Effective mass along ∇z from the ground state's density, in a tetragonal lattice with space group P4̄m2

In the infinite continuum, H = −∇² + (∇²√ρ)/√ρ has ground state √ρ, where

ρ = 1 − 0.25 C₁ + 0.2 C₂ − 0.35 C₃
C₁ = cos x + cos y
C₂ = cos x cos z + cos y cos z
C₃ = cos x sin z − cos y sin z

The coordinates are the phases of the reciprocal basis vectors, in which ∇² = ∂x² + ∂y² + 1.5∂z². For small k along ∇z the lowest band is φ|k|². Bound φ = m/m*, which is also a mean-field condensate's superfluid fraction at this density.

Bounds are rounded outwards (lower ones down, upper ones up). Percentages come from the printed numbers.

For periodic u, the state √ρ exp(iκ(z + u)) has energy κ²J, where J = ⟨ρ|∇(z + u)|²⟩ is a mean over the cell. The best u is exact to order κ², so φ = min J/1.5. Subdividing the cell proves 0.09 ≤ ρ ≤ 1.91, so φ ≥ 0.09. By Cauchy–Schwarz, any conserved current also gives a lower bound. A uniform one gives φ ≥ 1/⟨1/ρ⟩ ≥ 0.81, and straight streamlines (Leggett) the mean of each line's harmonic mean, φ ≥ 0.90. At fixed z, ρ averages to 1, so no u(z) improves on φ ≤ 1.

Any u has a residual r = ∇·ρ∇(z + u), and correcting it would lower J by exactly ⟨r (−∇·ρ∇)⁻¹ r⟩. Replacing ρ there by its extremes puts the minimum between J − R/0.09 and J − R/1.91, where R = ⟨r (−∇²)⁻¹ r⟩. These eleven waves are needed, with −∇²f = tf:

wave | t | mean square
f₁ = cos x cos z − cos y cos z | 2.5 | 1/2
f₂ = cos x sin z + cos y sin z | 2.5 | 1/2
f₃ = sin z | 1.5 | 1/2
f₄ = cos x cos y sin z | 3.5 | 1/8
f₅ = cos 2x − cos 2y | 4 | 1
f₆ = cos 2x cos z − cos 2y cos z | 5.5 | 1/2
f₇ = cos 2x sin z + cos 2y sin z | 5.5 | 1/2
f₈ = sin 2z | 6 | 1/2
f₉ = cos x cos y sin 2z | 8 | 1/8
f₁₀ = cos 2x cos 2z − cos 2y cos 2z | 10 | 1/2
f₁₁ = cos 2x sin 2z + cos 2y sin 2z | 10 | 1/2

∇z·∇C₁ = 0, ∇z·∇C₂ = −1.5 f₂ and ∇z·∇C₃ = 1.5 f₁. So u = 0 has r = −0.525 f₁ − 0.3 f₂ and R = 0.525²×(1/2)/2.5 + 0.3²×(1/2)/2.5 ≈ 0.07313, giving 0.458 ≤ φ ≤ 0.975, which gains nothing from below. Next vary u in f₁ and f₂.

−∇·(C₁∇f₁) = (7/4) f₆
−∇·(C₂∇f₁) = (1/2) f₅ + (5/4) f₁₀
−∇·(C₃∇f₁) = (3/2) f₈ − 4 f₉ + (5/4) f₁₁
−∇·(C₁∇f₂) = (3/2) f₃ + 5 f₄ + (7/4) f₇
−∇·(C₂∇f₂) = (3/2) f₈ + 4 f₉ + (5/4) f₁₁
−∇·(C₃∇f₂) = (1/2) f₅ − (5/4) f₁₀

With coefficients c₁ and c₂, J = 1.5 + 0.525 c₁ + 0.3 c₂ + 1.25 c₁² + 1.25 c₂². Near its minimum, u = −0.21 f₁ − 0.12 f₂ has J ≈ 1.4269 and
r = −0.045 f₃ − 0.15 f₄ − 0.091875 f₆ − 0.0525 f₇ − 0.07425 f₈ + 0.39 f₉ + 0.105 f₁₀ − 0.061875 f₁₁.
Then R ≈ 0.00608 (its largest parts being 39% from f₉, 13% from f₄ and 13% from f₆), so 0.906 ≤ φ ≤ 0.950. The best u has the symmetry of ∇z·∇ρ, and all such waves up to a cutoff give:

symmetrized waves in u | J/1.5 ≤ | φ ≥ | φ ≤ | width/(1 − φ) | time
4 with t ≤ 2.5 | 0.951 | 0.909 | 0.949 | 74% | 7 ms
9 with t ≤ 5.5 | 0.950 | 0.919 | 0.949 | 56% | 1 ms
20 with t ≤ 10 | 0.9467 | 0.9415 | 0.9464 | 9.1% | 6 ms
44 with t ≤ 17.5 | 0.9463 | 0.9445 | 0.9462 | 3.1% | 2 ms
97 with t ≤ 31.5 | 0.94601 | 0.94586 | 0.94600 | 0.26% | 16 ms
214 with t ≤ 55.5 | 0.9459873 | 0.9459792 | 0.9459870 | 0.014% | 60 ms
482 with t ≤ 98.5 | 0.94598608 | 0.94598584 | 0.94598607 | 0.00043% | 38 ms

So 1.05709801 ≤ m*/m ≤ 1.05709828. Second order in ρ − 1 gives 1 − 0.07313/1.5, which is provably too high, by about 9.7% of 1 − φ. Along ∇x, φ lies in [0.9479, 0.9480], so that direction is lighter.

Changing the modulation gives:

ρ | second order | certified φ
1 − 0.125 C₁ + 0.1 C₂ − 0.175 C₃ | 0.9878 | [0.9875, 0.9876]
1 + 0.2 C₂ − 0.35 C₃ | 0.9513 | [0.9484, 0.9485]
1 − 0.25 C₁ − 0.35 C₃ | 0.9633 | [0.9604, 0.9605]
1 − 0.25 C₁ + 0.2 C₂ | 0.9880 | [0.9861, 0.9862]